Two strictly correlated electrons in a dot of 16 squares

In the continuous plane, the density ρ is constant on unit squares, listed with their lowest corners: A (3,0) 0.15, B (2,1) 0.2, C (3,1) 0.1, D (4,1) 0.1, E (1,2) 0.25, F (2,2) 0.15, G (3,2) 0.1, H (4,2) 0.05, J (1,3) 0.15, K (2,3) 0.1, L (3,3) 0.05, M (4,3) 0.05, P (0,4) 0.2, Q (1,4) 0.15, R (2,4) 0.1, Y (1,5) 0.1. Pairs at distance d repel with w = 1/d. V is the least mean repulsion of any plan, a joint distribution of the 2 positions with density ρ.

Bounds on V are rounded outwards (lower ones down, upper ones up). Gaps come from the printed numbers.

With ∫rρ = (4.75, 5.85) and ∫r²ρ ≈ 35.03, the mean d² of a pair is at most 2(35.03 − 56.79/2) ≈ 13.3, which would need a fixed centre of mass. As w is falling and convex in d², V ≥ 0.274.

A plan on cell centres becomes a continuous one, with the same distances, when all particles slide together across their cells. This one gives V ≤ 0.323:
probability | cells | d² | repulsion, rounded
0.05 | AJ | 13 | 0.2774
0.1 | AK | 10 | 0.3162
0.1 | BQ | 10 | 0.3162
0.1 | BR | 9 | 0.3333
0.05 | CJ | 8 | 0.3536
0.05 | CQ | 13 | 0.2774
0.05 | DE | 10 | 0.3162
0.05 | DJ | 13 | 0.2774
0.05 | EH | 9 | 0.3333
0.05 | EL | 5 | 0.4472
0.05 | EM | 10 | 0.3162
0.05 | EY | 9 | 0.3333
0.1 | FP | 8 | 0.3536
0.05 | FY | 10 | 0.3162
0.1 | GP | 13 | 0.2774

For a lower bound, take any plan and round each coordinate up or down at random, independently and without bias, to a mesh of spacing h. That adds a variance of h²/6 on average, so if w″ ≤ κ the repulsion rises by at most κh²/6 for each pair and axis, or κh²/3 in all. Lowering 1/d to (3c² − d²)/(2c³) for d < c makes κ = 2/c³. Whatever the plan, each cell's weight goes equally to its corners, giving node occupations m. So for any potential u on the nodes, the rounded plan costs at least the mesh bound, Σmu + min(repulsion − Σu), minimized over all their configurations. For h = 1 and c = 3.3, with an optimal u rounded:
y = 0, x = 3, 4: m = 0.0375, 0.0375; u = 0.031, 0.012
y = 1, x = 2, 3, 4, 5: m = 0.05, 0.1125, 0.0875, 0.025; u = 0.112, 0.104, 0.066, 0.021
y = 2, x = 1, 2, 3, 4, 5: m = 0.0625, 0.15, 0.1375, 0.0875, 0.0375; u = 0.13, 0.184, 0.158, 0.108, 0.04
y = 3, x = 1, 2, 3, 4, 5: m = 0.1, 0.1625, 0.1, 0.0625, 0.025; u = 0.144, 0.198, 0.184, 0.127, 0.047
y = 4, x = 0, 1, 2, 3, 4, 5: m = 0.05, 0.125, 0.125, 0.0625, 0.025, 0.0125; u = 0.058, 0.111, 0.153, 0.142, 0.089, 0.035
y = 5, x = 0, 1, 2, 3: m = 0.05, 0.1125, 0.0875, 0.025; u = 0.019, 0.061, 0.08, 0.073
y = 6, x = 1, 2: m = 0.025, 0.025; u = 0, 0.007
Rounded down, Σmu is 0.2319 and the minimum is 0.0575, with particles at (2, 1) and (3, 5).

Finer meshes, with upper bounds from sliding plans across cells of side h (the best of which stands for V in gap/V), give
h | nodes | c | mesh bound | κh²/3, rounded up | V ≥ | V ≤ | gap/V | time
1 | 28 | 3.3 | 0.289 | 0.019 | 0.270 | 0.323 | 17% | 0.02 s
1/2 | 87 | 3.1 | 0.2992 | 0.0056 | 0.2936 | 0.3114 | 5.8% | 0.03 s
1/3 | 178 | 3 | 0.3021 | 0.0028 | 0.2993 | 0.3090 | 3.2% | 0.07 s
1/4 | 301 | 2.9 | 0.3039 | 0.0018 | 0.3021 | 0.3082 | 2.0% | 0.2 s
1/6 | 643 | 2.8 | 0.30543 | 0.00085 | 0.30458 | 0.30757 | 0.97% | 0.7 s
1/8 | 1113 | 2.7 | 0.30636 | 0.00053 | 0.30583 | 0.30737 | 0.50% | 2 s

Averages over the finest plan (uncertified):
one electron in | its partner's position | distance
A, around (3.5, 0.5) | (2.2, 3.6) | 3.4
B, around (2.5, 1.5) | (1.9, 4.6) | 3.3
C, around (3.5, 1.5) | (1.3, 4.1) | 3.5
D, around (4.5, 1.5) | (1.6, 3.1) | 3.3
E, around (1.5, 2.5) | (3.9, 3.3) | 3.1
F, around (2.5, 2.5) | (1.0, 4.8) | 3.3
G, around (3.5, 2.5) | (0.7, 4.0) | 3.3
H, around (4.5, 2.5) | (1.4, 2.8) | 3.2
J, around (1.5, 3.5) | (3.9, 1.3) | 3.4
K, around (2.5, 3.5) | (3.0, 0.8) | 3.3
L, around (3.5, 3.5) | (1.1, 2.5) | 2.8
M, around (4.5, 3.5) | (1.5, 2.4) | 3.2
P, around (0.5, 4.5) | (3.1, 2.5) | 3.3
Q, around (1.5, 4.5) | (2.9, 1.5) | 3.4
R, around (2.5, 4.5) | (2.2, 1.5) | 3.1
Y, around (1.5, 5.5) | (2.2, 2.3) | 3.3